Ising network of six spins with a uniform cavity mode

With Pauli matrices X, Y, Z, and no cut-off on the quanta, whose energy is the unit,
H = h + a†a + gV(a + a†), g = 0.3,
h = X₁ + X₂ + X₃ + X₄ + X₅ + X₆ + 0.5(Z₁Z₂ + Z₂Z₃ + Z₂Z₅ + Z₃Z₄ + Z₃Z₆ + Z₄Z₅ + Z₄Z₆),
V = Z₁ + Z₂ + Z₃ + Z₄ + Z₅ + Z₆.
Enclose the lowest energy E.

Bounds are rounded outwards (lower ones down, upper ones up). Gaps come from the printed numbers.

h has the lowest level −6.417. With |A|² = A†A, dropping |a + gV|² leaves h − 0.09V² ≥ −6.804, where
V² = 6 + 2(Z₁Z₂ + Z₁Z₃ + Z₁Z₄ + Z₁Z₅ + Z₁Z₆ + Z₂Z₃ + Z₂Z₄ + Z₂Z₅ + Z₂Z₆ + Z₃Z₄ + Z₃Z₅ + Z₃Z₆ + Z₄Z₅ + Z₄Z₆ + Z₅Z₆).
The bound ignores the commutators
C = [h, V] = −2i(Y₁ + Y₂ + Y₃ + Y₄ + Y₅ + Y₆),
D = [V, C] = −4(X₁ + X₂ + X₃ + X₄ + X₅ + X₆),
C†C = 24 + 8(Y₁Y₂ + Y₁Y₃ + Y₁Y₄ + Y₁Y₅ + Y₁Y₆ + Y₂Y₃ + Y₂Y₄ + Y₂Y₅ + Y₂Y₆ + Y₃Y₄ + Y₃Y₅ + Y₃Y₆ + Y₄Y₅ + Y₄Y₆ + Y₅Y₆).

Eigenstates have ⟨[H, Va]⟩ = ⟨(C − V)a − gV²⟩ = 0. Adding cg times this and its adjoint turns the square into |a + g(1 − c)V − gcC|², and leaves h − g²[(1 + c²)V² − c(1 − c)D + c²C†C]. Its lowest level, a lower bound on E for any c, is at least −6.648 at c = 0.1, −6.609 at 0.15, −6.595 at 0.2, −6.608 at 0.25 and −6.649 at 0.3 (near the best of eleven values tried, 30 ms in all). For c = 0.2 the operator is
h − 0.0936V² + 0.0144D − 0.0036C†C = −0.648 + 0.9424(X₁ + X₂ + X₃ + X₄ + X₅ + X₆) − 0.0288(Y₁Y₂ + Y₁Y₃ + Y₁Y₄ + Y₁Y₅ + Y₁Y₆ + Y₂Y₃ + Y₂Y₄ + Y₂Y₅ + Y₂Y₆ + Y₃Y₄ + Y₃Y₅ + Y₃Y₆ + Y₄Y₅ + Y₄Y₆ + Y₅Y₆) + 0.3128(Z₁Z₂ + Z₂Z₃ + Z₂Z₅ + Z₃Z₄ + Z₃Z₆ + Z₄Z₅ + Z₄Z₆) − 0.1872(Z₁Z₃ + Z₁Z₄ + Z₁Z₅ + Z₁Z₆ + Z₂Z₄ + Z₂Z₆ + Z₃Z₅ + Z₅Z₆).

The adiabatic bound works with the coordinate q = (a + a†)/2 instead. The zero-point energy of an oscillator of frequency κ gives a†a ≥ (1 − κ²)q² − (1 − κ)/2, and what is left can be minimized at each q. The lowest level of h + 0.6qV is concave in q, so it lies above its chords, and its slope is at most 3.6 in size. At q = 0, ±0.4, …, ±2.4 it is at least −6.417, −6.495, −6.722, −7.091, −7.592, −8.218, −8.966. With κ = 0.65 the worst piece is −6.417 − 0.195q + 0.5775q² − 0.175, at q ≈ 0.169, so E ≥ −6.609. A finer and wider grid gives −6.568 at κ = 0.7, and a coherent state at q = 0 gives E ≤ −6.416.

Ritz gives −6.504 with 1 quantum, −6.5172 with 2 and −6.519805 with 4. From below, E ≥ x if every 64×64 pivot Fₙ = h + n − x − (n + 1)g²VFₙ₊₁⁻¹V is positive, where a completed square shows Fₙ ≥ n/2 for large n. With that and Ritz at 23 quanta, E is in [−6.5198652, −6.5198651] (0.1 s). Relative to the shift from h's level (≈ 0.103) the gaps are 276% (square), 73% (commutator) and 47% (adiabatic).

uncertified means | h | V² | D | C†C
lowest level at c = 0 | −6.35 | 4.99 | 22.84 | 27.17
at c = 0.2 | −6.38 | 4.62 | 22.64 | 29.02
Ritz state, with ⟨a†a⟩ ≈ 0.048 | −6.32 | 4.28 | 22.21 | 33.83

As g varies, with the lower bounds on the left:
g | square | commutator (c) | adiabatic (κ) | E | coherent state
0.075 | −6.439 | −6.427 (0.2) | −6.427 (0.985) | [−6.423, −6.422] | −6.416
0.15 | −6.504 | −6.457 (0.2) | −6.452 (0.93) | [−6.440, −6.439] | −6.416
0.225 | −6.621 | −6.510 (0.2) | −6.493 (0.85) | [−6.471, −6.470] | −6.416
0.3 | −6.804 | −6.595 (0.2) | −6.568 (0.7) | [−6.520, −6.519] | −6.416
0.45 | −7.574 | −7.026 (0.25) | −6.909 (0.15) | [−6.780, −6.779] | −6.453
0.6 | −10.778 | −10.628 (0.1) | −10.926 (0) | [−10.460, −10.459] | −10.416